Does a stack of four dielectric layers reflect at every angle up to 90°?

An infinite stack of period 1 has thicknesses d = 0.5, 0.3, 0.1 and 0.1 and permittivities ε = 12.5, 4, 5 and 16. Let ν be the period over the vacuum wavelength, and λ = (2πν)². Light that has angle θ in vacuum obeys −(p u′)′ = λ w u, with p = 1 and w = ε − sin²θ for TE waves, or p = 1/ε and w = 1 − sin²θ/ε for TM waves. The first gap runs from ν₁ to ν₂. Is any frequency in it for both polarizations and all θ ≤ 90°?

Bounds are rounded outwards (lower ones down, upper ones up). Percentages come from the printed numbers.

As θ grows w falls, so by min–max every edge rises, and only ν₂ at 0° and ν₁ at 90° matter. At 0° the two polarizations have the same bands, so start there with TE. The edges are the two lowest antiperiodic eigenvalues λⱼ = 1/xⱼ, and by Hadamard's theorem the period's transfer matrix has (2 + tr T)/4 = Π(1 − λxⱼ). A layer with r = d/p, m = wd and φ² = λrm multiplies (u, pu′) by [[cos φ, r sin φ/φ], [−λm sin φ/φ, cos φ]]. The running product T is a power series with exact rational coefficients, shown here cut short and rounded:

through layer | r | m | T₁₁ | T₁₂ | T₂₁ | T₂₂
1 | 0.5 | 6.25 | 1 − 1.5625λ + 0.40690λ² | 0.5 − 0.26042λ | −6.25λ + 3.2552λ² | 1 − 1.5625λ + 0.40690λ²
2 | 0.3 | 1.2 | 1 − 3.6175λ + 1.7826λ² | 0.8 − 0.83717λ | −7.45λ + 6.3272λ² | 1 − 2.3425λ + 1.0421λ²
3 | 0.1 | 0.5 | 1 − 4.3875λ + 2.5121λ² | 0.9 − 1.0923λ | −7.95λ + 8.3264λ² | 1 − 2.7675λ + 1.5226λ²
4 | 0.1 | 1.6 | 1 − 5.2625λ + 3.7180λ² | 1 − 1.4437λ | −9.55λ + 16.025λ² | 1 − 4.2875λ + 3.5311λ²

The full, unrounded product has
(2 + tr T)/4 ≈ 1 − 2.3875 λ + 1.812272 λ² − 0.5427886 λ³ + 0.08678998 λ⁴ − 0.008627216 λ⁵ + …

The xⱼ are the Green's operator's eigenvalues, all positive, and Newton's identities give its traces sₙ = Σ xⱼⁿ:
s₁ = Σr Σm/4 = 1×9.55/4 = 2.3875
s₂ ≈ 2.3875 s₁ − 1.812272 × 2 ≈ 2.075612
s₃ ≈ 2.3875 s₂ − 1.812272 s₁ + 0.5427886 × 3 ≈ 2.257090
s₄ ≈ 2.3875 s₃ − 1.812272 s₂ + 0.5427886 s₁ − 0.08678998 × 4 ≈ 2.575977
s₅ ≈ 2.3875 s₄ − 1.812272 s₃ + 0.5427886 s₂ − 0.08678998 s₁ + 0.008627216 × 5 ≈ 3.022228

Since x₁ ≤ s₁, ν₁ ≥ 0.103 (Lyapunov, Krein). The ratio sₙ/sₙ₋₁ bounds x₁ from below, being a weighted mean of the xⱼ. Likewise the roots of (s₃ − xs₂)(s₅ − xs₄) = (s₄ − xs₃)² are Ritz values, and bound x₁ and x₂ from below. From these s₂ to s₅, x² − 1.81851x + 0.736435 ≈ 0, so x₁ ≥ 1.2097 and x₂ ≥ 0.608. Each leaves less of s₅ for the other: x₁⁵ + x₂⁵ ≤ s₅, with x₂ ≤ x₁, gives x₁ ≤ 1.2407 and x₂ ≤ 0.846. The exact traces confirm all four. Without rounding, in terms of ν = 1/(2π√x), and ending at other traces, against a true gap of about 0.042098 (uncertified, from the roots of 2 + tr T):

last trace | ν₁ | ν₂ | share of the gap proved
1 | ≥ 0.103 | ≥ 0.145 | none
2 | [0.132, 0.171] | ≥ 0.157 | none
3 | [0.138, 0.153] | ≥ 0.159 | 14.3%
4 | [0.1414, 0.1482] | [0.163, 0.354] | 35.2%
5 | [0.1428, 0.1448] | [0.173, 0.204] | 67.0%
6 | [0.14346, 0.14367] | [0.1826, 0.1880] | 92.5%
7 | [0.143537, 0.143555] | [0.18517, 0.18595] | 98.9%
8 | [0.1435435, 0.1435450] | [0.18557, 0.18569] | 99.8%
9 | [0.1435440, 0.1435442] | [0.185632, 0.185648] | 99.98%

For TM at 90°:

through layer | r | m | T₁₁ | T₁₂ | T₂₁ | T₂₂
1 | 6.25 | 0.46 | 1 − 1.4375λ + 0.34440λ² | 6.25 − 2.9948λ | −0.46λ + 0.22042λ² | 1 − 1.4375λ + 0.34440λ²
2 | 1.2 | 0.225 | 1 − 2.1245λ + 0.83084λ² | 7.45 − 5.6175λ | −0.685λ + 0.61608λ² | 1 − 2.9788λ + 1.2786λ²
3 | 0.5 | 0.08 | 1 − 2.487λ + 1.1837λ² | 7.95 − 7.2593λ | −0.765λ + 0.80027λ² | 1 − 3.5948λ + 1.7916λ²
4 | 1.6 | 0.09375 | 1 − 3.786λ + 2.6822λ² | 9.55 − 13.647λ | −0.85875λ + 1.0931λ² | 1 − 4.4151λ + 2.7614λ²

The full, unrounded product has
(2 + tr T)/4 ≈ 1 − 2.050265625 λ + 1.3608948 λ² − 0.35765921 λ³ + 0.050206761 λ⁴ − 0.0043815308 λ⁵ + …

s₁ = Σr Σm/4 = 9.55×0.85875/4 = 2.050265625
s₂ ≈ 2.050265625 s₁ − 1.3608948 × 2 ≈ 1.4817995
s₃ ≈ 2.050265625 s₂ − 1.3608948 s₁ + 0.35765921 × 3 ≈ 1.3208644
s₄ ≈ 2.050265625 s₃ − 1.3608948 s₂ + 0.35765921 s₁ − 0.050206761 × 4 ≈ 1.2240190
s₅ ≈ 2.050265625 s₄ − 1.3608948 s₃ + 0.35765921 s₂ − 0.050206761 s₁ + 0.0043815308 × 5 ≈ 1.1609563

From these s₂ to s₅, x² − 1.499122x + 0.5102702 ≈ 0, so x₁ ≥ 0.97665 and x₂ ≥ 0.522. Then x₁ ≤ 1.02333 and x₂ ≤ 0.771. The exact traces confirm all four. Without rounding, in terms of ν = 1/(2π√x), and ending at other traces, against a true gap of about 0.035019:

last trace | ν₁ | ν₂ | share of the gap proved
1 | ≥ 0.111 | ≥ 0.157 | none
2 | [0.144, 0.188] | ≥ 0.171 | none
3 | [0.151, 0.169] | ≥ 0.172 | 8.57%
4 | [0.1551, 0.1648] | [0.175, 0.419] | 29.1%
5 | [0.1573, 0.1611] | [0.181, 0.221] | 56.8%
6 | [0.15860, 0.15912] | [0.1902, 0.1970] | 88.8%
7 | [0.158794, 0.158843] | [0.19328, 0.19424] | 98.3%
8 | [0.1588125, 0.1588170] | [0.19375, 0.19389] | 99.8%
9 | [0.1588142, 0.1588147] | [0.193822, 0.193841] | 99.97%

So ν₁ at 90° lies in [0.1588142, 0.1588147] for TM, and nine traces likewise put it in [0.14983, 0.14984] for TE, against [0.185632, 0.185648] for ν₂ at 0°. Hence 0.1588147 < ν < 0.185632 is in the gap throughout, which is 64% of the gap proved at 0°.